Which excitation classes a density-matrix bound needs: disulfur difluoride (FSSF), (6e, 6o)

The model geometry is C2, with these bond lengths in Å: S1–F1, S2–F2 1.65; S1–S2 1.92. Angle: F1–S1–S2 108°. Dihedral: F1–S1–S2–F2 −89°. H is the Coulomb Hamiltonian of 6 electrons in the 6 natural orbitals of a ¹A CASSCF/cc-pVDZ solution, with 22 inner orbitals (11 a, 11 b) kept full. This finite model is defined by its integrals in double precision, and its lower bounds say nothing about the continuum.

Orbitals (C2 labels; main atomic weights):
1 (a): σ(S1–S2); S 3p 92%
2 (a): σ(S–F); F 2p 72%, S 3p 26%
3 (b): σ(S–F); F 2p 71%, S 3p 26%
4 (b): σ*(S–F); S 3p 54%, F 2p 22%, non-valence 11%
5 (a): σ*(S–F); S 3p 54%, F 2p 22%, non-valence 15%
6 (b): σ*(S1–S2); S 3p 71%, S 3s 9%, non-valence 17%

The determinant Φ with occupations |222000⟩ lies at −993.8649 hartree. E is H's lowest singlet eigenvalue, in millihartree (mEh) from there, and −E will be called the correlation energy. If operators are sorted by whether each index is filled or empty in Φ, which classes tighten the lower bound?

Energy bounds are rounded outwards (lower ones down, upper ones up). The gaps and percentages that follow come from the printed numbers.

⟨H⟩ is linear in the one- and two-electron density matrices (the moments), so its minimum under conditions that every state obeys is a lower bound, here certified in interval arithmetic. The minimizing moments are called the optimum. With annihilators a, occupations n = a†a and their total N, ⟨B†B⟩ ≥ 0 for any linear combination B of monomials aa (D), a†a† (Q) or a†a (G). For aaa (T1) or a†aa (T2), the three-electron terms cancel in ⟨B†B + BB†⟩ ≥ 0. The moments are spin-invariant, and obey the sum rules ⟨X(N − 6)⟩ = ⟨XS_z⟩ = 0 for X = 1 or a†a.

Full CI (92 ¹A functions) gives a state Ψ with the leading weights |222000⟩ 0.958, |211110⟩ 0.016, |022002⟩ 0.0046, |202020⟩ 0.0042, |220200⟩ 0.0041, |220020⟩ 0.0038 and occupations 1.983, 1.966, 1.966, 0.036, 0.034, 0.014. Ψ proves E ≤ −67.1746 and is numerically exact, so a lower bound's gap to that is its own slack. DQG gives E ≥ −67.996 in 0.1 s, a gap of 0.8214 mEh, or 1.2% of the correlation energy.

Write o for an annihilator on the filled orbitals 1, 2 and 3, and v for one on the empty 4, 5 and 6. The column Φ has ⟨B†B⟩, or ⟨B†B + BB†⟩, in Φ for a monomial B on distinct spin orbitals. Moments are uncertified. Barring one class of monomials from the B of DQG gives:
class | monomials | Φ | E ≥ without it | factor on the gap
oo (D) | C(6,2) = 15 | 1 | −68.825 | ×2.01
ov (D) | 6×6 = 36 | 0 | −68.328 | ×1.40
vv (D) | C(6,2) = 15 | 0 | −68.887 | ×2.08
o†o† (Q) | C(6,2) = 15 | 0 | −68.388 | ×1.48
o†v† (Q) | 6×6 = 36 | 0 | −68.160 | ×1.20
v†v† (Q) | C(6,2) = 15 | 1 | −68.373 | ×1.46
o†o (G) | 6×6 = 36 | 0 | −85.86 | ×22.7
o†v (G) | 6×6 = 36 | 0 | −110.6 | ×52.9
v†o (G) | 6×6 = 36 | 1 | −105.3 | ×46.4
v†v (G) | 6×6 = 36 | 0 | −84.78 | ×21.4

Without vv, the optimum violates D, for example on orbitals 2 [σ(S–F)] and 5 [σ*(S–F)]. Take B₁ = a₂↓a₂↑ and B₂ = a₅↓a₅↑.
rounded mean of | Ψ | optimum
B₁†B₁ = n₂↑n₂↓ | 0.9747 | 0.9746
B₂†B₂ = n₅↑n₅↓ | 0.0084 | 0.0018
B₁†B₂ = a†₂↑a†₂↓a₅↓a₅↑ | −0.0651 | −0.0669
In the last column the cross term's size exceeds the Cauchy–Schwarz limit √(0.9746×0.0018) = 0.0419. For B = B₁ + 10B₂, ⟨B†B⟩ = 0.9746 + 100×0.0018 − 20×0.0669 = −0.1834, against 0.5127 in Ψ.

Without o†o†, the optimum violates Q, for example on orbitals 1 [σ(S1–S2)] and 3 [σ(S–F)]. Take B₁ = a†₁↑a†₁↓ and B₂ = a†₃↑a†₃↓.
rounded mean of | Ψ | optimum
B₁†B₁ = (1−n₁↑)(1−n₁↓) = 1 − n₁↑ − n₁↓ + n₁↑n₁↓ | 0.008 | 0.009
B₂†B₂ = (1−n₃↑)(1−n₃↓) = 1 − n₃↑ − n₃↓ + n₃↑n₃↓ | 0.009 | 0.000
B₁†B₂ = a₁↓a₁↑a†₃↑a†₃↓ = a†₃↑a†₃↓a₁↓a₁↑ | 0.001 | −0.008
In the last column B₂ has a mean square of about zero, which by Cauchy–Schwarz leaves no room for such a cross term. For B = B₁ + B₂, ⟨B†B⟩ = 0.009 + 0.000 − 2×0.008 = −0.007, against 0.019 in Ψ.

Without o†v, the optimum violates G, for example on orbitals 2, 3 [σ(S–F)] and 4, 5 [σ*(S–F)]. Take B₁ = a†₅↓a₂↓, B₂ = a†₂↑a₅↑ and B₃ = a†₃↑a₄↑.
rounded mean of | Ψ | optimum
B₁†B₁ = n₂↓(1−n₅↓) = n₂↓ − n₂↓n₅↓ | 0.975 | 0.969
B₂†B₂ = (1−n₂↑)n₅↑ = n₅↑ − n₂↑n₅↑ | 0.009 | 0.030
B₃†B₃ = (1−n₃↑)n₄↑ = n₄↑ − n₃↑n₄↑ | 0.009 | 0.030
B₁†B₂ = a†₂↓a₅↓a†₂↑a₅↑ = a†₂↑a†₂↓a₅↓a₅↑ | −0.065 | −0.170
B₁†B₃ = a†₂↓a₅↓a†₃↑a₄↑ = −a†₂↓a†₃↑a₅↓a₄↑ | 0.064 | 0.164
B₂†B₃ = a†₅↑a₂↑a†₃↑a₄↑ = −a†₃↑a†₅↑a₄↑a₂↑ | −0.008 | 0.000
For B = B₁ + 3B₂ − 3B₃, the last column gives ⟨B†B⟩ = 0.969 + 9×0.030 + 9×0.030 − 6×0.170 − 6×0.164 − 18×0.000 = −0.495, against 0.507 in Ψ.

Now add one three-index class to DQG. An eigenvalue is the least value of a condition's mean square over B with coefficients of norm 1, here at the DQG optimum (– if above −10⁻⁵).
class | monomials | Φ | eigenvalue | E ≥ | gap closed
ooo (T1) | C(6,3) = 20 | 1 | – | −67.996 | 0%
oov (T1) | C(6,2)×6 = 90 | 0 | −0.0011 | −67.542 | 55%
ovv (T1) | 6×C(6,2) = 90 | 0 | −0.00094 | −67.745 | 31%
vvv (T1) | C(6,3) = 20 | 1 | – | −67.996 | 0%
o†oo (T2) | 6×C(6,2) = 90 | 0 | −0.00055 | −67.985 | 1.3%
o†ov (T2) | 6×6×6 = 216 | 0 | −0.0012 | −67.499 | 61%
o†vv (T2) | 6×C(6,2) = 90 | 1 | – | −67.996 | 0%
v†oo (T2) | 6×C(6,2) = 90 | 1 | – | −67.996 | 0%
v†ov (T2) | 6×6×6 = 216 | 0 | −0.00081 | −67.722 | 33%
v†vv (T2) | 6×C(6,2) = 90 | 0 | −0.00022 | −67.983 | 1.6%

Within o†ov, the DQG optimum violates T2, for example on orbitals 1 [σ(S1–S2)], 2 [σ(S–F)], 4 [σ*(S–F)] and 6 [σ*(S1–S2)]. Take B₁ = a†₂↓a₄↓a₁↑ and B₂ = a†₁↓a₆↓a₁↑ (braces are anticommutators).
rounded mean of | Ψ | DQG
{B₁†, B₁} = n₁↑(1−n₂↓)n₄↓ + (1−n₁↑)n₂↓(1−n₄↓) = n₂↓ − n₁↑n₂↓ + n₁↑n₄↓ − n₂↓n₄↓ | 0.0140 | 0.0130
{B₂†, B₂} = n₁↑(1−n₁↓)n₆↓ + (1−n₁↑)n₁↓(1−n₆↓) | 0.0005 | 0.0002
{B₁†, B₂} = −[n₁↑ + (1−n₁↑)]a†₁↓a†₄↓a₆↓a₂↓ = −a†₁↓a†₄↓a₆↓a₂↓ | 0.0018 | 0.0027
In the last column the cross term's size exceeds the Cauchy–Schwarz limit √(0.0130×0.0002) = 0.0016. For B = B₁ − 4B₂, ⟨B†B + BB†⟩ = 0.0130 + 16×0.0002 − 8×0.0027 = −0.0054, against 0.0076 in Ψ. Alone, this 2×2 block gives E ≥ −67.954, closing 5.1% of the gap.

Two classes in the same B also bring their cross terms. The best six of the 21 pairs within T1 or T2:
pair | their separate shares | E ≥ | gap closed
o†vv with v†ov | 0% and 33% | −67.3632 | 77%
o†ov with v†ov | 61% and 33% | −67.382 | 75%
o†ov with v†vv | 61% and 1.6% | −67.408 | 72%
ovv with ooo | 31% and 0% | −67.409 | 71%
o†oo with v†ov | 1.3% and 33% | −67.411 | 71%
o†ov with v†oo | 61% and 0% | −67.415 | 71%

Across o†vv and v†ov, the DQG optimum violates T2, for example on orbitals 1 [σ(S1–S2)], 2 [σ(S–F)], 4 [σ*(S–F)] and 6 [σ*(S1–S2)]. Take B₁ = a†₁↓a₆↑a₄↑, B₂ = a†₆↓a₄↑a₁↑, B₃ = a†₆↓a₆↑a₂↑ and B₄ = a†₆↓a₆↑a₁↑.
rounded mean of | Ψ | DQG
{B₁†, B₁} = (1−n₁↓)n₄↑n₆↑ + n₁↓(1−n₄↑)(1−n₆↑) = n₁↓ − n₁↓n₄↑ − n₁↓n₆↑ + n₄↑n₆↑ | 0.97463 | 0.97512
{B₂†, B₂} = n₁↑n₄↑(1−n₆↓) + (1−n₁↑)(1−n₄↑)n₆↓ | 0.02053 | 0.02052
{B₃†, B₃} = n₂↑n₆↑(1−n₆↓) + (1−n₂↑)(1−n₆↑)n₆↓ | 0.00230 | 0.00200
{B₄†, B₄} = n₁↑n₆↑(1−n₆↓) + (1−n₁↑)(1−n₆↑)n₆↓ | 0.00211 | 0.00178
{B₁†, B₂} = [n₄↑ + (1−n₄↑)]a†₆↑a†₆↓a₁↓a₁↑ = a†₆↑a†₆↓a₁↓a₁↑ | −0.06914 | −0.07179
{B₁†, B₃} = [n₆↑ + (1−n₆↑)]a†₄↑a†₆↓a₂↑a₁↓ = a†₄↑a†₆↓a₂↑a₁↓ | 0.00756 | 0.01187
{B₁†, B₄} = −[n₆↑ + (1−n₆↑)]a†₄↑a†₆↓a₁↓a₁↑ = −a†₄↑a†₆↓a₁↓a₁↑ | −0.03657 | −0.03297
{B₂†, B₃} = [(1−n₆↓) + n₆↓]a†₁↑a†₄↑a₆↑a₂↑ = a†₁↑a†₄↑a₆↑a₂↑ | −0.00180 | −0.00270
{B₂†, B₄} = [n₁↑(1−n₆↓) − (1−n₁↑)n₆↓]a†₄↑a₆↑ = (n₁↑ − n₆↓)a†₄↑a₆↑ | 0.00580 | 0.00554
{B₃†, B₄} = [n₆↑(1−n₆↓) − (1−n₆↑)n₆↓]a†₂↑a₁↑ = (n₆↑ − n₆↓)a†₂↑a₁↑ | −0.00033 | −0.00019
For B = B₁ − 8B₂ − 11B₃ + 35B₄, the last column gives ⟨B†B + BB†⟩ = 0.97512 + 64×0.02052 + 121×0.00200 + 1225×0.00178 + 16×0.07179 − 22×0.01187 − 70×0.03297 − 176×0.00270 − 560×0.00554 + 770×0.00019 = −0.14080, against 0.22092 in Ψ. Alone, this 4×4 block gives E ≥ −67.988, closing 1.0% of the gap.

Across o†ov and v†ov, the DQG optimum violates T2, for example on orbitals 1 [σ(S1–S2)] and 4, 5 [σ*(S–F)]. Take B₁ = a†₅↓a₄↓a₁↑ and B₂ = a†₁↓a₄↓a₁↑.
rounded mean of | Ψ | DQG
{B₁†, B₁} = n₁↑n₄↓(1−n₅↓) + (1−n₁↑)(1−n₄↓)n₅↓ = n₅↓ + n₁↑n₄↓ − n₁↑n₅↓ − n₄↓n₅↓ | 0.01607 | 0.01545
{B₂†, B₂} = n₁↑(1−n₁↓)n₄↓ + (1−n₁↑)n₁↓(1−n₄↓) | 0.00031 | 0.00005
{B₁†, B₂} = −[n₁↑n₄↓ − (1−n₁↑)(1−n₄↓)]a†₁↓a₅↓ = (1 − n₁↑ − n₄↓)a†₁↓a₅↓ | −0.00007 | −0.00143
In the last column the cross term's size exceeds the Cauchy–Schwarz limit √(0.01545×0.00005) = 0.00088. For B = B₁ + 8B₂, ⟨B†B + BB†⟩ = 0.01545 + 64×0.00005 − 16×0.00143 = −0.00423, against 0.03479 in Ψ. Alone, this 2×2 block gains next to nothing.

From the best pair, classes are added according to the eigenvalue that they expose at the last optimum.
added | eigenvalue | spin-adapted operators | E ≥ | gap over −E | DQG gap closed | seconds
o†vv, v†ov | −0.0011 | 117 | −67.3632 | 0.28% | 77% | 0.1
o†ov | −0.00022 | 198 | −67.2830 | 0.16% | 87% | 0.3
o†oo | −0.00017 | 234 | −67.2176 | 0.064% | 95% | 0.3
v†vv | −0.00002 | 270 | −67.1935 | 0.028% | 98% | 0.4
v†oo | −0.00002 | 306 | −67.1785 | 0.0058% | 99.5% | 0.5
ooo, oov, ovv, vvv | not calculated | 396 | −67.1783 | 0.0055% | 99.5% | 0.6

With 30% of the operators, o†vv and v†ov bring 77% of what all of T1 and T2 bring.